Positive kernels for the spin-½ chain with XX couplings 4/(r + 1)² and short-range XX bonds

Each site n ∈ ℤ has a spin Sₙ of length ½ (ħ = 1), and

H = Σₙ Σᵣ J(r) (SˣₙSˣₙ₊ᵣ + SʸₙSʸₙ₊ᵣ) + Σₙ [0.5 (SˣₙSˣₙ₊₁ + SʸₙSʸₙ₊₁)],

with J(r) = 4/(r + 1)² for every r ≥ 1. Bound the ground-state energy per site, e, with no cut-off on the range.

Bounds are rounded outwards (lower ones down, upper ones up), and each term of a lower bound, such as the self-energy, is rounded down. Gaps and percentages come from the printed numbers.

For a block of ℓ adjacent spins with total spin T, let Q(ℓ) = (Tˣ)² + (Tʸ)² ≥ 0. Summed over positions, it holds each pair at distance r < ℓ with weight 2(ℓ − r), and each [(Sˣₙ)² + (Sʸₙ)²] with weight ℓ. Since J = 1, 4/9, 1/4, 4/25, 1/9, 4/49, … is convex, the numbers a(ℓ) = [J(ℓ − 1) − 2J(ℓ) + J(ℓ + 1)]/2 are positive: a(4) = 37/1800, a(5) ≈ 0.00971, a(6) ≈ 0.00517, a(7) ≈ 0.00301, …. Per site, the sum of a(ℓ)Q(ℓ) over ℓ ≥ 4 is ½G(0) [(Sˣₙ)² + (Sʸₙ)²] + Σᵣ G(r) [SˣₙSˣₙ₊ᵣ + SʸₙSʸₙ₊ᵣ], where G equals J for r ≥ 3 and continues inwards along a straight line, G(2) = 17/50, G(1) = 43/100 and G(0) = 13/25. G is called a positive kernel because this operator is nonnegative. Odd blocks have half-integer spin and Q ≥ 1/2, so it is even at least (1/2)[a(5) + a(7) + …] ≥ 0.0077.

Taking that operator out of H leaves J − G = 57/100 at r = 1 and 47/450 at r = 2, the short-range terms, and the self-energy −(13/50) [(Sˣₙ)² + (Sʸₙ)²] = −13/100. Apart from that constant, this is the sum of the translates of

K = (107/200) (Sˣ₁Sˣ₂ + Sʸ₁Sʸ₂ + Sˣ₂Sˣ₃ + Sʸ₂Sʸ₃) + (47/450) (Sˣ₁Sˣ₃ + Sʸ₁Sʸ₃),

and so at least K's lowest level per site. The sectors of K begin at −0.3531 for total Sᶻ = ±½ (3 states) and 0 for ±3/2 (1). So e ≥ −0.3531 − 0.13 + 0.0077 = −0.4754.

A matrix-product state of bond dimension 24, with blocks of over 49 spins bounded piecewise by Cauchy–Schwarz, gives e ≤ −0.420. It has ⟨Q(4)⟩ = 0.50, ⟨Q(5)⟩ = 0.65, ⟨Q(6)⟩ = 0.60, ⟨Q(7)⟩ = 0.72 and ⟨Q(12)⟩ = 0.85. Its Σ a(ℓ)[⟨Q(ℓ)⟩ − min Q(ℓ)] over 4 ≤ ℓ ≤ 49 is 0.020, which is 36% of the gap from −0.420 down to −0.4754.

Using only blocks with ℓ ≥ 6 gives G(0), …, G(4) ≈ 0.2585, 0.2290, 0.1995, 0.1701, 0.1406, so J − G ≈ 0.7710, 0.2449, 0.0799, 0.0194. Sharing each remaining term unevenly among its copies on five spins gives

K = 0.25 (Sˣ₁Sˣ₂ + Sʸ₁Sʸ₂) + 0.3855 (Sˣ₂Sˣ₃ + Sʸ₂Sʸ₃) + 0.3855 (Sˣ₃Sˣ₄ + Sʸ₃Sʸ₄) + 0.25 (Sˣ₄Sˣ₅ + Sʸ₄Sʸ₅) + 0.1 (Sˣ₁Sˣ₃ + Sʸ₁Sʸ₃) + 0.0449 (Sˣ₂Sˣ₄ + Sʸ₂Sʸ₄) + 0.1 (Sˣ₃Sˣ₅ + Sʸ₃Sʸ₅) + 0.03995 (Sˣ₁Sˣ₄ + Sʸ₁Sʸ₄) + 0.03995 (Sˣ₂Sˣ₅ + Sʸ₂Sʸ₅) + 0.0194 (Sˣ₁Sˣ₅ + Sʸ₁Sʸ₅).

The sectors of K begin at −0.3856 for total Sᶻ = ±½, −0.272 for ±3/2 and 0 for ±5/2. So e ≥ −0.3856 − 0.0647 (self-energy) + 0.0028 (odd blocks) − 0.0001 (rounding of the couplings) = −0.4476.

Below, couplings that fit in a cluster are bounded by minimizing over density matrices with equal left and right marginals. The longer ones are each set to their least value, −0.5 J(r), or absorbed in a kernel that equals J at those distances. It is the straight line, or an optimized one that may hold any squares of weighted sums of 25 adjacent spins and reweight the odd blocks. A gap is the distance to −0.420 as a fraction of |e| ≈ 0.420.

spins | ΣJ beyond the cluster | bond by bond | gap | straight line | gap | optimized | gap | its time
3 | 1.1 | −0.999 | 138% | −0.4754 | 13% | −0.473 | 13% | 0.07 s
4 | 0.89 | −0.961 | 129% | −0.474 | 13% | −0.472 | 12% | 0.1 s
5 | 0.73 | −0.794 | 89% | −0.4472 | 6.5% | −0.446 | 6.2% | 0.1 s
6 | 0.61 | −0.775 | 85% | −0.447 | 6.4% | −0.446 | 6.2% | 0.2 s
7 | 0.53 | −0.695 | 65% | −0.437 | 4.0% | −0.436 | 3.8% | 0.4 s
8 | 0.47 | −0.683 | 63% | −0.437 | 4.0% | −0.436 | 3.8% | 3 s

Altogether −0.436 ≤ e ≤ −0.420. The lower bound comes from the table's optimized entry for eight spins, by a separate certificate that is not printed. On eight spins the optimized kernel leaves a gap of 0.016, 16 times smaller than the 0.263 from bounding far bonds one by one. The kernels there, and the uncertified means of SˣₙSˣₙ₊ᵣ + SʸₙSʸₙ₊ᵣ, are:

r | J | straight-line G | optimized G | mean with the optimized G | in the trial state
0 | – | 0.124 | 0.123 | – | –
1 | 1.0 | 0.115 | 0.114 | −0.323 | −0.315
2 | 0.44 | 0.106 | 0.107 | 0.180 | 0.167
3 | 0.25 | 0.096 | 0.098 | −0.167 | −0.139
4 | 0.16 | 0.087 | 0.089 | 0.147 | 0.110
5 | 0.11 | 0.078 | 0.080 | −0.167 | −0.098
6 | 0.082 | 0.068 | 0.070 | 0.180 | 0.085
7 | 0.063 | 0.059 | 0.060 | −0.323 | −0.078